The saturation field of the extended Hubbard model on the honeycomb lattice with second-neighbour bonds

Spin-½ electrons move on an infinite two-dimensional lattice with sites A and B in each cell. Each cell's bonds, with the far end's cell offset in brackets, are of two types:
  α (first neighbours): A–B, B–A(1,0), B–A(0,1), with t = 1, V = 1.5
  β (second neighbours): A–A(1,0), B–B(1,0), A–A(0,1), B–B(0,1), A–A(1,−1), B–B(1,−1), with t = −0.3, V = 0.45
Each site has nine bonds.

  H = Σ_bonds [−t T_ij + V q_i q_j] + Σ_sites (U/2) q_i²,

with T_ij = Σ_σ (c†_iσ c_jσ + h.c.) and q_i = n_i − 1. Here U = 6. There is n = 1 electron per site. A field adds −ω times the total Sᶻ. What is the least ω = ω_c at which the state with all spins up is a ground state?

Bounds are rounded outwards (lower ones down, upper ones up), and Lanczos's values of Δ up. Percentages come from the printed bounds.

A lower bound on ω_c. The polarized state cannot hop, and is an eigenstate of H with energy 0 per site. If one flipped spin changes H by Δ, a dilute gas of them wins for ω < −Δ. Apply S⁻_A − S⁻_B, summed over the cells R with phase exp(ik·R) at k = (0, 0). Lanczos's recursion from this state has the diagonal elements 0, 4.5, 5.55, 6, 6 and squared couplings 12, 8, 12, 20/3. Two vectors give Δ = 2.25 − √(5.0625 + 12) ≤ −1.8806, and further ones −2.1420, −2.2073 and −2.2162.
A larger basis has every configuration, up to translation, that H reaches in a few steps from a flip within one site. With 128 of them, the lowest Δ is about −2.219 at k = (0, 0), −2.236 at (0, π/3), −2.230 at (0, π/2), −2.070 at (0, π), −2.213 at (π/3, −π/3), −1.713 at (2π/3, −2π/3), −2.188 at (2π/3, 2π/3) and −2.045 at (π, π/2). At k = (0, π/3), the best of 144 values scanned, the proved bounds are:
steps | configurations | ω_c is at least
1 | 20 | 2.1059
2 | 62 | 2.2285
3 | 128 | 2.2355
4 | 218 | 2.2359
6 | 470 | 2.2360
Going on to 818 configurations adds nothing at this precision.
The flip can also fall apart. A hole at k = (0, 0) changes H by at most −1.8000, and a distant down electron at k = (0, 2π/3) by at most 1.2680, so ω_c ≥ 0.532, which is no better.

An upper bound. Spread the terms of one cell of H − ωSᶻ − μ Σ q_i over equivalent places in a cluster operator h, or in several (I, II, …). The whole is then a positive sum of symmetric copies of these, so if all spins up is lowest in each, it is an exact ground state. The table has the least ω for which this was proved, with each type of term's total shared equally and with the shares optimized. In equal sharing, each of several clusters counts once for every symmetric copy that it has per cell. All sites are equivalent. Sites are named by position, so B10 is site B of cell (1,0).
row | sites | bonds | equal weights | optimized | excess over 2.236 | seconds
(a) | A00 B00; A00 A01 | 1α; 1β | 22.137 | 10.219 | 357% | <0.1
(b) | A00 B00 A01 | 2α 1β | 6.169 | 5.766 | 158% | <0.1
(c) | A00 B00 A01 A10 | 3α 3β | 5.349 | 4.202 | 88% | <0.1
(d) | A01 B01 A10 B10 A11 | 4α 4β | 4.973 | 4.303 | 92% | 0.4
(e) | A00 B00 A01 B01 A10 | 4α 4β | 5.200 | 3.777 | 69% | 0.3
(f) | B00 A01 B01 A10 B10 A11 | 6α 6β | 4.043 | 4.043 | 81% | 0.4
(g) | A01 B01 A02 B10 A11 B11 | 5α 6β | 5.145 | 3.341 | 49% | 0.7
(h) | A00 B00 A01 B01 A10 B10 A11 | 7α 8β | 4.151 | 3.362 | 50% | 3
(i) | A01 B01 A02 B02 B10 A11 B11 | 6α 8β | 5.053 | 3.220 | 44% | 3

Row (a), with sites numbered from 1 as listed, has bonds α 12 in I and β 12 in II. At ω = 10.22 and μ = 0, take
  h on I = −3 T_12 + 3.75(q_1² + q_2²)/2 + 4.5 q_1 q_2 − 12.774(Sᶻ_1 + Sᶻ_2)/2.
  h on II = 1.8 T_12 + 2.25(q_1² + q_2²)/2 + 2.7 q_1 q_2 − 7.666(Sᶻ_1 + Sᶻ_2)/2.
All spins up has −6.387 and −3.833. With Sᶻ lower by ½, 1, 3/2, … the lowest levels exceed that by about 2.07, 0.0003, 8.46, 12.77 on I; 1.24, 0.001, 5.07, 7.67 on II. So ω_c ≤ 10.22. The table's 10.219 has a separate certificate, not shown, with less rounded coefficients.

Row (b) has bonds α 12 23, β 13. At ω = 5.77 and μ = 0, take
  h = −3(T_12 + T_23)/2 + 1.8 T_13 + 4.519(q_1² + q_3²)/2 + 1.481 q_2² + 4.5(q_1 q_2 + q_2 q_3)/2 + 2.7 q_1 q_3 + 0.081(q_1 + q_3)/2 − 0.081 q_2 − 8.134(Sᶻ_1 + Sᶻ_3)/2 − 3.406 Sᶻ_2.
All spins up has −5.77. The levels exceed that by about 0.70, 0.003, 1.76, 3.57, 8.42, 11.54. So ω_c ≤ 5.77. The table's 5.766 has a separate certificate.

Row (e) has bonds α 12 23 25 34, β 13 15 24 35. At ω = 3.78 and μ = 0.708, take
  h = −1.653(T_12 + T_25)/2 − 1.048 T_23 − 0.299 T_34 + 1.045(T_13 + T_35)/2 + 0.52 T_15 + 0.235 T_24 + 1.197(q_1² + q_5²)/2 + 2.684 q_2² + 1.842 q_3² + 0.277 q_4² + 1.702(q_1 q_2 + q_2 q_5)/2 + 1.899 q_2 q_3 + 0.899 q_3 q_4 + 1.369(q_1 q_3 + q_3 q_5)/2 − 0.098 q_1 q_5 + 1.429 q_2 q_4 − 0.707(q_1 + q_5)/2 − 0.399 q_2 − 0.442 q_3 + 0.132 q_4 − 2.757(Sᶻ_1 + Sᶻ_5)/2 − 2.533 Sᶻ_2 − 1.842 Sᶻ_3 − 0.428 Sᶻ_4.
All spins up has −3.78. The levels exceed that by about 0.15, 0.0008, 0.002, 0.27, 0.53, 1.66, 2.32, 3.32, 6.25, 7.56. So ω_c ≤ 3.78. The table's 3.777 has a separate certificate.

Row (g) has bonds α 12 23 25 45 56, β 13 15 24 26 35 46. At ω = 3.35 and μ = 0.566, take
  h = −1.995(T_12 + T_23 + T_45 + T_56)/4 − 1.005 T_25 + 0.59(T_13 + T_46)/2 + 1.21(T_15 + T_24 + T_26 + T_35)/4 + 1.397(q_1² + q_3² + q_4² + q_6²)/4 + 4.603(q_2² + q_5²)/2 + 2.992(q_1 q_2 + q_2 q_3 + q_4 q_5 + q_5 q_6)/4 + 1.508 q_2 q_5 − 0.548(q_1 q_3 + q_4 q_6)/2 + 3.248(q_1 q_5 + q_2 q_4 + q_2 q_6 + q_3 q_5)/4 − 0.298(q_1 + q_3 + q_4 + q_6)/4 − 0.834(q_2 + q_5)/2 − 2.808(Sᶻ_1 + Sᶻ_3 + Sᶻ_4 + Sᶻ_6)/4 − 3.892(Sᶻ_2 + Sᶻ_5)/2.
All spins up has −3.35. The levels exceed that by about 0.002, 0.003, 0.04, 0.006, 0.22, 0.58, 1.21, 1.66, 2.76, 3.22, 5.73, 6.70. So ω_c ≤ 3.35. The table's 3.341 has a separate certificate.

Row (i) is best, and equal weights reach only 4.043. Result: 2.236 ≤ ω_c ≤ 3.22. So no larger complex can lie more than 0.984 per flip below the best of the trial states. The upper bound comes from row (i), by a separate certificate that is not shown.